Ground state of a quantum graph with one independent loop and eight Dirichlet ends

The wires are AB, BC, CD, CE, DF, FG, GH, GI, GJ, GN, HK, IL, LM, LN, BO, DO, FO, HO, IO, JO, JO, NO of length 1. On each, the Hamiltonian is −d²/dx². At an end marked O, ψ = 0. At the vertices A to N, ψ is continuous and its outgoing slopes add up to zero. Bound the lowest level λ₁.

Bounds are rounded outwards (lower ones down, upper ones up), and the tabulated energies are rounded up. Gaps come from the printed bounds.

The total length is 22, and cutting AB, CE, HK or LM would isolate a part from O, so rearrangement onto an interval with one free end gives λ₁ ≥ π²/1936 ≥ 0.00509.

The torsion function w solves −w″ = 1. Its vertex values, named after the vertices, obey Σ(own − neighbour's)/ℓ = Σℓ/2, summed over a vertex's wires, of lengths ℓ:

2A − 2B = 1
−2A + 6B − 2C = 3
−2B + 6C − 2D − 2E = 3
−2C + 6D − 2F = 3
−2C + 2E = 1
−2D + 6F − 2G = 3
−2F + 10G − 2H − 2I − 2J − 2N = 5
−2G + 6H − 2K = 3
−2G + 6I − 2L = 3
−2G + 6J = 3
−2H + 2K = 1
−2I + 6L − 2M − 2N = 3
−2L + 2M = 1
−2G − 2L + 6N = 3

So (A, B, C, D, E, F, G, H, I, J, K, L, M, N) = (332, 282, 364, 246, 414, 224, 276, 238, 263, 142, 288, 363, 413, 263)/100.

wire | ℓ | w, with x from the first end | maximum | ∫w | ∫w²
AB | 1 | 83/25 − x²/2 | 83/25 at A | 3.1533 | 9.966
BC | 1 | 141/50 + 33x/25 − x²/2 | 91/25 at C | 3.3133 | 11.036
CD | 1 | 91/25 − 17x/25 − x²/2 | 91/25 at C | 47/15 | 9.935
CE | 1 | 91/25 + x − x²/2 | 4.140 at E | 3.9733 | 15.810
DF | 1 | 123/50 + 7x/25 − x²/2 | 2.499 at x = 7/25 | 73/30 | 5.927
FG | 1 | 56/25 + 51x/50 − x²/2 | 69/25 at G | 31/12 | 6.698
GH | 1 | 69/25 + 3x/25 − x²/2 | 2.767 at x = 3/25 | 2.6533 | 7.054
GI | 1 | 69/25 + 37x/100 − x²/2 | 2.828 at x = 37/100 | 2.7783 | 7.722
GJ | 1 | 69/25 − 21x/25 − x²/2 | 69/25 at G | 2.1733 | 4.874
GN | 1 | 69/25 + 37x/100 − x²/2 | 2.828 at x = 37/100 | 2.7783 | 7.722
HK | 1 | 119/50 + x − x²/2 | 72/25 at K | 2.7133 | 7.384
IL | 1 | 263/100 + 3x/2 − x²/2 | 3.630 at L | 3.2133 | 10.410
LM | 1 | 363/100 + x − x²/2 | 4.130 at M | 3.9633 | 15.730
LN | 1 | 363/100 − x/2 − x²/2 | 3.630 at L | 3.2133 | 10.410
BO | 1 | 141/50 − 58x/25 − x²/2 | 2.820 at B | 1.4933 | 2.894
DO | 1 | 123/50 − 49x/25 − x²/2 | 2.460 at D | 1.3133 | 2.231
FO | 1 | 56/25 − 87x/50 − x²/2 | 56/25 at F | 1.2033 | 1.868
HO | 1 | 119/50 − 47x/25 − x²/2 | 2.380 at H | 1.2733 | 2.095
IO | 1 | 263/100 − 213x/100 − x²/2 | 2.630 at I | 1.3983 | 2.533
JO | 1 | 71/50 − 23x/25 − x²/2 | 1.420 at J | 0.7933 | 0.799
JO | 1 | 71/50 − 23x/25 − x²/2 | 1.420 at J | 0.7933 | 0.799
NO | 1 | 263/100 − 213x/100 − x²/2 | 2.630 at N | 1.3983 | 2.533

For a positive function, the least value of −w″/w is a lower bound (Barta), so λ₁ ≥ 1/max w ≥ 0.2415. As a trial state, w gives λ₁ ≤ ∫w/∫w² ≈ 51.743/146.43, at most 0.3534.

Grounding one more vertex (ψ = 0 there) gives a lowest level of at most λ₂. The new torsion function peaks at 4.111 for A, 4.091 for B, 4.049 for C, 3.985 for D, 4.086 for E, 3.776 for F, 23/6 for G, 4.059 for H, 4.036 for I, 4.089 for J, 4.104 for K, 4.054 for L, 4.095 for M and 4.036 for N. With F grounded it has A = 3, B = 5/2, C = 3, D = 3/2, E = 7/2, G = 39/19, H = 77/38, I = 173/76, J = 45/38, K = 48/19, L = 249/76, M = 287/76, N = 173/76 and peaks at M, so Barta gives λ₂ ≥ 0.264.

The energy of w is 51.743/146.43 ≈ 0.3534, and its variance is 22/146.43 − 0.3534² ≈ 0.0254. Temple's inequality needs λ₂ above that energy, so 0.264 is of no use with w. Each further step solves −v″ = w and replaces w by v. The table gives its energy and variance, and Temple's bound both with λ₂ ≥ 0.264 and with λ₂ ≥ 0.391, which an exact count of levels proves.

step | upper | variance | lower, with 0.264 | with 0.391 | smaller gap/upper | time so far
1 | 0.3534 | 0.0254 | no bound | no bound | – | <1 ms
2 | 0.3428 | 0.000873 | no bound | 0.3246 | 5.3% | 3 ms
3 | 0.34097 | 0.000224 | no bound | 0.3364 | 1.3% | 6 ms
4 | 0.3402 | 0.00011 | no bound | 0.3380 | 0.65% | 9 ms

With the bound on λ₂ at 1.15 times the last energy, this converges slowly. On a wire of length ℓ, a solution of energy k² is fixed by its end values, which allows an exact count. The number of levels below k² is Σ⌊kℓ/π⌋ plus the number of negative Gaussian pivots of the vertex matrix with diagonal Σ cot kℓ and off-diagonals −1/sin kℓ.

Here every kℓ is below π, so only the pivots count.

k | pivots, A to N | count
0.5816 | 1.52, 2.38, 3.17, 3.52, 0.167, 1.88, 5.84, 4.00, 3.91, 3.81, 0.651, 3.66, 0.616, 0.0076 | 0
0.5817 | 1.52, 2.38, 3.17, 3.52, 0.167, 1.87, 5.83, 3.99, 3.91, 3.81, 0.650, 3.66, 0.616, −0.00033 | 1

The count alone gives 0.33825 ≤ λ₁ ≤ 0.33838.